7 repelling beads joined by 10 springs

Classical beads a to g move in three dimensions. Each of the springs ab, ag, bc, bg, cd, cg, de, ef, eg, fg has the energy r²/2, and each of the 21 pairs of beads adds 1/r, r being their distance. Springs can cross. Enclose the lowest energy E₀.

Bounds are rounded outwards (lower ones down, upper ones up), the best c down, and energies in other dimensions up. Gaps come from the printed bounds.

For any w > 0, 1/r ≥ m(w) − wr²/2 with m = (3/2)w^(1/3), and equality at w = 1/r³. Giving each pair a weight w leaves Σ m(w) plus a quadratic form in the positions, with the matrix Ω = L − L(w), where L is the springs' graph Laplacian and L(w) that of the weights. So Ω ⪰ 0 proves E₀ ≥ Σ m(w).

Equal weights. The degrees are 2, 3, 3, 2, 3, 2, 5, and det(λ − L) = λ(λ² − 6λ + 7)(λ⁴ − 14λ³ + 67λ² − 128λ + 79). Its lowest nonzero root, 1.1887, must cover the eigenvalue 7w of L(w), so w = 0.1698 (rounded down) and E₀ ≥ 17.44.

Paths. There are 10, 10, 1 pairs at graph distances D = 1, 2, 3. Try w = c/D³. By Cauchy–Schwarz a pair's r² is at most D times the sum of r² along a shortest path, so it loads each spring there by c/D², shared equally among such paths. The eight heaviest loads, divided by c, are
eg: 1 + 3/4 + (1/3)/9 = 1.787
fg: 1 + 3/4 = 1.75
ag: 1 + (5/2)/4 + (2/3)/9 = 1.6991
cg: 1 + (5/2)/4 + (1/3)/9 = 1.662
cd: 1 + 2/4 + (2/3)/9 = 1.5741
de: 1 + 2/4 + (1/3)/9 = 1.537
bg: 1 + 2/4 = 1.5
bc: 1 + (3/2)/4 + (1/3)/9 = 1.412
Loads up to 1 keep Ω ⪰ 0, so c ≈ 0.5596. The unrounded c gives m ≈ 1.2361, 0.6180, 0.4120 and E₀ ≥ 18.95. Testing Ω directly allows c = 0.6452, for 19.87.

Free weights. E is convex in the Gram matrix of the beads, so its minimum in 6 dimensions is easy to find, and its unrounded distances give the best w, here rounded down.
pairs | D | r | w | m
ab | 1 | 1.027 | 0.924 | 1.46099
ag | 1 | 1.253 | 0.508 | 1.19687
bc | 1 | 1.119 | 0.713 | 1.34005
bg | 1 | 1.122 | 0.708 | 1.33691
cd | 1 | 1.203 | 0.573 | 1.24588
cg | 1 | 1.213 | 0.559 | 1.23565
de | 1 | 1.192 | 0.59 | 1.25808
ef | 1 | 1.052 | 0.859 | 1.42590
eg | 1 | 1.249 | 0.512 | 1.20000
fg | 1 | 1.244 | 0.519 | 1.20544
ac | 2 | 1.995 | 0.125 | 0.75000
ae | 2 | 2.494 | 0.0644 | 0.60125
af | 2 | 2.176 | 0.097 | 0.68921
bd | 2 | 2.271 | 0.0853 | 0.66030
be | 2 | 2.214 | 0.0921 | 0.67740
bf | 2 | 2.360 | 0.076 | 0.63537
ce | 2 | 1.597 | 0.245 | 0.93860
cf | 2 | 2.234 | 0.0896 | 0.67121
df | 2 | 2.216 | 0.0918 | 0.67666
dg | 2 | 1.830 | 0.163 | 0.81938
ad | 3 | 2.972 | 0.0381 | 0.50474
Ω has the diagonal 0.244, 0.402, 0.695, 0.459, 0.638, 0.268, 2.031, and exact elimination finds only the positive pivots 0.244, 0.378, 0.468, 0.115, 0.009, 0.003. So E₀ ≥ 20.5298. Weights of 14 digits (<0.01 s) give 20.536925, and with the best of 150 descents in 3D,
20.536925 ≤ E₀ ≤ 20.536926.

Relative to the upper bound, the gap is 15% with equal weights, 7.7% with paths, 3.2% with the best c and under 0.0001% with free weights. The relaxed optimum spans 2 dimensions (numerically), with Σx² = 6.10, 3.74 along its principal axes. In a ground state the form ½ Σ Ω_ij x_i·x_j of the 14-digit weights can't exceed their gap, 1×10⁻⁶. Past its lowest 3, the eigenvalues of that Ω exceed 0.25, so the squared distances from a plane sum to at most 8×10⁻⁶. In 1D the best found is 24.311.